Closed-walk bounds for the Γ-matrix Kitaev model on a five-coordinated tetragonal net, K = (1, 1, 1)

Spins 3/2, each with five anticommuting Hermitian matrices Γ that square to 1, sit on an infinite five-coordinated tetragonal net. Its 3D cell has four sites (A1 to A4), and A3(0,1,1) is A3 shifted by (0,1,1) cells. Each cell's ten bonds form three symmetry classes:
class 1, K₁ = 1: A1–A3(0,1,1), A1–A4(0,1,−1), A2–A3, A2–A4 (making chains)
class 2, K₂ = 1: A1–A2(−1,0,0), A3–A4(−1,1,0) (making dimers)
class 3, K₃ = 1: A1–A2, A1–A2(0,0,−1), A3–A4(−1,0,0), A3–A4(−1,0,−1) (making chains)
A site uses a different Γ for each of its bonds in H = Σ K ΓᵢΓⱼ. Bound the ground-state energy per site, e, without assuming a flux sector.

Bounds are rounded outwards (lower ones down, upper ones up). Gaps come from the printed bounds.

Kitaev's mapping turns H into free Majorana fermions with conserved bond signs uᵢⱼ = −uⱼᵢ = ±1. For the best signs, e = −⟨|ε|⟩/2, averaged over the eigenvalues ε of Mᵢⱼ = iKuᵢⱼ. Row sums show |ε| ≤ 5. The moments μₙ = ⟨εⁿ⟩ count closed walks, and odd loops cancel against their reverses. Let w₁, w₂, w₃, w₄ be the mean product of iu around these loops, from −1 (π flux) to 1:
w₁: A1–A2–A4–A3(1,0,0)–A4(0,0,−1)–A2(0,0,−1), four hexagons a cell
w₂: A1–A2(−1,0,0)–A4(−1,0,0)–A3–A4(−1,1,0)–A3(0,1,1), two hexagons a cell
w₃: A1–A2–A1(1,0,0)–A2(1,0,−1)–A3(1,0,−1)–A4(0,1,−1), two hexagons a cell
w₄: A1–A2–A1(1,0,0)–A2(1,0,−1)–A1(1,0,−1)–A2(0,0,−1), two hexagons a cell
With ΣK² = 5 at A1,
  μ₂ = 5
  μ₄ = 45
  μ₆ = 485 + 12w₁ + 6w₂ + 6w₃ + 6w₄
  μ₈ = 5725 + 384w₁ + 192w₂ + 192w₃ + 192w₄ + 188v
where −1 ≤ v ≤ 1 averages the 47 further loops a cell that 8 steps can trace.

Cauchy–Schwarz gives e ≥ −√μ₂/2 ≥ −1.1181. An even polynomial that touches t = |ε| from above at 3/2 and 7/2 uses more:
  53361 + 36892t² − 2192t⁴ + 64t⁶ − 84000t = (2t − 3)²(2t − 7)²(121 + 40t + 4t²) ≥ 0.
Averaging gives 84000⟨|ε|⟩ ≤ 170221 + 768w₁ + 384w₂ + 384w₃ + 384w₄, which is at most 172141, at w₁ = 1, w₂ = 1, w₃ = 1 and w₄ = 1. So e ≥ −172141/168000 > −1.0247.

For a trial sector, take u = 1 along each bond as listed, but −1 on A2–A3, A1–A2(−1,0,0) and A3–A4(−1,1,0), repeated in every cell. Then w₁ = 1, w₂ = 1, w₃ = 1 and w₄ = 1, and this sector has μ₄ = 45 and μ₆ = 515. Hölder's inequality gives e ≤ −√(μ₂³/μ₄)/2 ≤ −0.8333, and polynomials under |ε| of degree 8 and 32 give −0.9233 and −0.9874. An uncertified band sum is −0.9916.

Any even polynomial above |ε| on [0, 5] bounds e from below once every loop is given its worst flux. A linear program picks one of each degree, and Sturm's theorem checks it. The last two columns describe the uncertified optimum, and like the gap they use the loop relations.
degree | loop types | e ≥ | with loop relations | relative gap to −0.9874 | touches at t | w₁, w₂, w₃, w₄
2 | 0 | −1.1181 | −1.1181 | 13% | 2.2 | –
4 | 0 | −1.0715 | −1.0715 | 8.5% | 2.0, 5.0 | –
6 | 4 | −1.0247 | −1.0247 | 3.8% | 1.5, 3.5 | 1, 1, 1, 1
8 | 17 | −1.0209 | −1.0182 | 3.1% | 1.4, 3.3, 5.0 | 1, 1, 1, 1
10 | 174 | −1.0194 | −1.0064 | 1.9% | 1.2, 2.8, 4.1 | 1, 1, 1, 1
The 2830 loop relations at degree 10 are among the linear inequalities that follow when two loops' signs fix that of a third.

The best lower bound is the table's entry for degree 10 with loop relations, from a separate polynomial that isn't printed. So −1.0064 ≤ e ≤ −0.9874. The 0.019 between the bounds is too wide for this energy argument to fix the sign of w₁, w₂ or w₃. Only w₁, w₂ and w₃ were tested in this way.